Order of two Bloch levels at Γ in a hexagonal lattice with space group P31m

A particle in the infinite continuum has H = −∇² + V, with

V = 0.2 C₁ − 0.1 C₂ + 0.05 C₃
C₁ = sin z
C₂ = [cos x + cos y + cos(x − y)] sin z
C₃ = cos(2x − y + z) + cos(x − 2y − z) + cos(x + y − z)

The coordinates are the phases bᵢ·r of the cell's reciprocal basis, so ∇² = ∂x² + ∂x∂y + ∂y² + 0.25∂z², with energies in units of ħ²b₁²/2m. Reciprocal vectors G = (h, j, l) have integer entries, and |G|² = h² + hj + j² + 0.25l².

At Bloch vector k = (0, 0, 0), sector A is even under (x, y, z) → (−x, −x + y, z) and (y, x, z). Sector B is odd under (−x, −x + y, z) and (y, x, z). Bound their lowest levels, E_A and E_B, and Δ = E_B − E_A.

Bounds are rounded outwards (lower ones down, upper ones up). Percentages and bounds on Δ come from the printed numbers.

Term by term V ≥ −(0.2×1 + 0.1×3 + 0.05×3) = −0.65, and subdividing the cell proves V ≥ v = −0.381.

Sector A has symmetrized waves of kinetic energy 0, 0.25, 0.25, …, of which nine are needed.

function | kinetic energy t | mean square
f₁ = 1 | 0 | 1
f₂ = sin z | 0.25 | 1/2
f₃ = cos x + cos y + cos(x − y) | 1 | 3/2
f₄ = cos 2z | 1 | 1/2
f₅ = [cos x + cos y + cos(x − y)] sin z | 1.25 | 3/4
f₆ = [cos x + cos y + cos(x − y)] cos 2z | 2 | 3/4
f₇ = sin(2x − y) − sin(x − 2y) − sin(x + y) | 3 | 3/2
f₈ = cos(2x − y + z) + cos(x − 2y − z) + cos(x + y − z) | 3.25 | 3/2
f₉ = sin(2x − y + 2z) − sin(x − 2y − 2z) − sin(x + y − 2z) | 4 | 3/2

C₁f₁ = f₂
C₂f₁ = f₅
C₃f₁ = f₈
Vf₁ = 0.2 f₂ − 0.1 f₅ + 0.05 f₈
C₁f₂ = (1/2) f₁ − (1/2) f₄
C₂f₂ = (1/2) f₃ − (1/2) f₆
C₃f₂ = −(1/2) f₇ + (1/2) f₉
Vf₂ = 0.1 f₁ − 0.05 f₃ − 0.1 f₄ + 0.05 f₆ − 0.025 f₇ + 0.025 f₉

So f₁ has energy θ = 0, and squared couplings (after normalization) w₂ = 0.2²/2 = 0.02, w₅ = 0.1²×(3/4) = 0.0075 and w₈ = 0.05²×(3/2) = 0.00375. Orthogonal to f₁ and f₂, H ≥ t + v ≥ 0.25 − 0.381 = −0.131. So E = −0.132 is a lower bound if the Schur complement of H − E on f₁ and f₂ is nonnegative. Each other function lowers that by at most the product of its couplings over t + v − E, which leaves [[a, b], [b, c]], with
a = 0.132 − 0.0075/1.001 − 0.00375/3.001 ≥ 0.1232
c = 0.191 − 0.00875/0.751 − 0.001875/1.751 − 0.0009375/2.751 − 0.0009375/3.751 ≥ 0.1776
b = 0.1
As a > 0 and ac ≥ b², E_A ≥ −0.132. From above, f₁ + u f₂ has energy (0.2 u + 0.125 u²)/(1 + 0.5 u²), and u = −0.64 gives E_A ≤ −0.063.

Sector B starts at t = 1, 1.25, 1.25, …, of which 13 are needed.

function | t | mean square
g₁ = sin x − sin y − sin(x − y) | 1 | 3/2
g₂ = [sin x − sin y − sin(x − y)] sin z | 1.25 | 3/4
g₃ = [sin x − sin y − sin(x − y)] cos z | 1.25 | 3/4
g₄ = [sin x − sin y − sin(x − y)] sin 2z | 2 | 3/4
g₅ = [sin x − sin y − sin(x − y)] cos 2z | 2 | 3/4
g₆ = sin 2x − sin 2y − sin(2x − 2y) | 4 | 3/2
g₇ = [sin 2x − sin 2y − sin(2x − 2y)] sin z | 4.25 | 3/4
g₈ = [sin 2x − sin 2y − sin(2x − 2y)] cos z | 4.25 | 3/4
g₉ = [sin 2x − sin 2y − sin(2x − 2y)] sin 2z | 5 | 3/4
g₁₀ = [sin 2x − sin 2y − sin(2x − 2y)] cos 2z | 5 | 3/4
g₁₁ = cos(3x − 2y) − cos(3x − y) − cos(2x − 3y) + cos(2x + y) + cos(x − 3y) − cos(x + 2y) | 7 | 3
g₁₂ = sin(3x − 2y + z) − sin(3x − y + z) + sin(2x − 3y − z) − sin(2x + y − z) − sin(x − 3y − z) + sin(x + 2y − z) | 7.25 | 3
g₁₃ = cos(3x − 2y + 2z) − cos(3x − y + 2z) − cos(2x − 3y − 2z) + cos(2x + y − 2z) + cos(x − 3y − 2z) − cos(x + 2y − 2z) | 8 | 3

C₁g₁ = g₂
C₂g₁ = −g₂ + (1/2) g₇
C₃g₁ = g₃ − g₈ − (1/2) g₁₂
Vg₁ = 0.3 g₂ + 0.05 g₃ − 0.05 g₇ − 0.05 g₈ − 0.025 g₁₂
C₁g₂ = (1/2) g₁ − (1/2) g₅
C₂g₂ = −(1/2) g₁ + (1/2) g₅ + (1/4) g₆ − (1/4) g₁₀
C₃g₂ = (1/2) g₄ − (1/2) g₉ − (1/4) g₁₁ + (1/4) g₁₃
Vg₂ = 0.15 g₁ + 0.025 g₄ − 0.15 g₅ − 0.025 g₆ − 0.025 g₉ + 0.025 g₁₀ − 0.0125 g₁₁ + 0.0125 g₁₃

Here θ = 1, and w₂ = 0.3²/2 = 0.045, w₃ = 0.05²/2 = 0.00125, w₇ = 0.05²/2 = 0.00125, w₈ = 0.05²/2 = 0.00125 and w₁₂ = 0.025²×2 = 0.00125. Keeping g₁ and g₂, with E = 0.838 below 1.25 − 0.381:
a = 0.162 − 0.00125/0.031 − 0.0025/3.031 − 0.00125/6.031 ≥ 0.1206
c = 0.206 − 0.0115625/0.781 − 0.000625/2.781 − 0.000625/3.781 − 0.0003125/5.781 − 0.0003125/6.781 ≥ 0.1907
b = 0.15
As a > 0 and ac ≥ b², E_B ≥ 0.838. From above, g₁ + u g₂ has energy (1 + 0.3 u + 0.625 u²)/(1 + 0.5 u²), and u = −0.81 gives E_B ≤ 0.879.

So far 0.901 ≤ Δ ≤ 1.011, which already puts A lower. Now let P project on a sector's n functions of least kinetic energy, listed above or not. Ritz's upper bound ignores the rest. Schur's lower bound keeps the couplings to them, but lowers V to −0.381 among them. Aronszajn's lowers W = V + 0.381 ≥ 0 to WP(PWP)⁻¹PW, and also bounds the second level, which Temple's inequality needs.

sector | n | Ritz (upper) | Schur | Aronszajn | Temple | (upper − best lower)/splitting | time
A | 1 | 0.00 | −0.23 | −0.19 | no bound | 20% | 5 ms
A | 3 | −0.063 | −0.077 | −0.076 | −0.112 | 1.4% | 4 ms
A | 8 | −0.0718 | −0.0737 | −0.0737 | −0.0872 | 0.20% | 5 ms
A | 20 | −0.07336 | −0.07349 | −0.07349 | −0.07481 | 0.014% | 6 ms
A | 47 | −0.0734726 | −0.0734740 | −0.0734740 | −0.0735047 | 0.00015% | 10 ms
B | 1 | 1.00 | 0.70 | 0.77 | no bound | 24% | 3 ms
B | 3 | 0.8763 | 0.8671 | 0.8681 | 0.8466 | 0.87% | 4 ms
B | 7 | 0.8710 | 0.8698 | 0.8698 | 0.8596 | 0.13% | 4 ms
B | 16 | 0.87014 | 0.86992 | 0.86992 | 0.86654 | 0.023% | 6 ms
B | 37 | 0.86993541 | 0.86993533 | 0.86993533 | 0.86993307 | 8.5×10⁻⁶% | 10 ms

Hence 0.94340793 ≤ Δ ≤ 0.94340941, and A is lower. Among all the levels at this k (uncertified), E_A is band 1 and E_B is band 4.

First-order perturbation theory gives Δ = 1. Second order gives 0 − 0.02/0.25 − 0.0075/1.25 − 0.00375/3.25 ≈ −0.0872 for A, which is provably too low, by about 1.5% of |Δ|. For B it gives 1 − 0.04625/0.25 − 0.0025/3.25 − 0.00125/6.25 ≈ 0.8140, which is provably too low, by about 5.9% of |Δ|.

Against E_A ≈ −0.073474 (from a more precise calculation), at n = 8 the Ritz value, −0.071885, is 0.001589 too high and the Schur bound, −0.073667, is 0.000193 too low. The omitted part of the state has mean kinetic energy 2.8 and mean potential −0.09 (uncertified), where the bound assumes −0.381. Giving every omitted function the least of their kinetic energies, 2, makes the Schur bound −0.074635, which multiplies its error by 6.0. Using the floor −0.65 instead makes the Schur bound −0.073890, which multiplies its error by 2.2.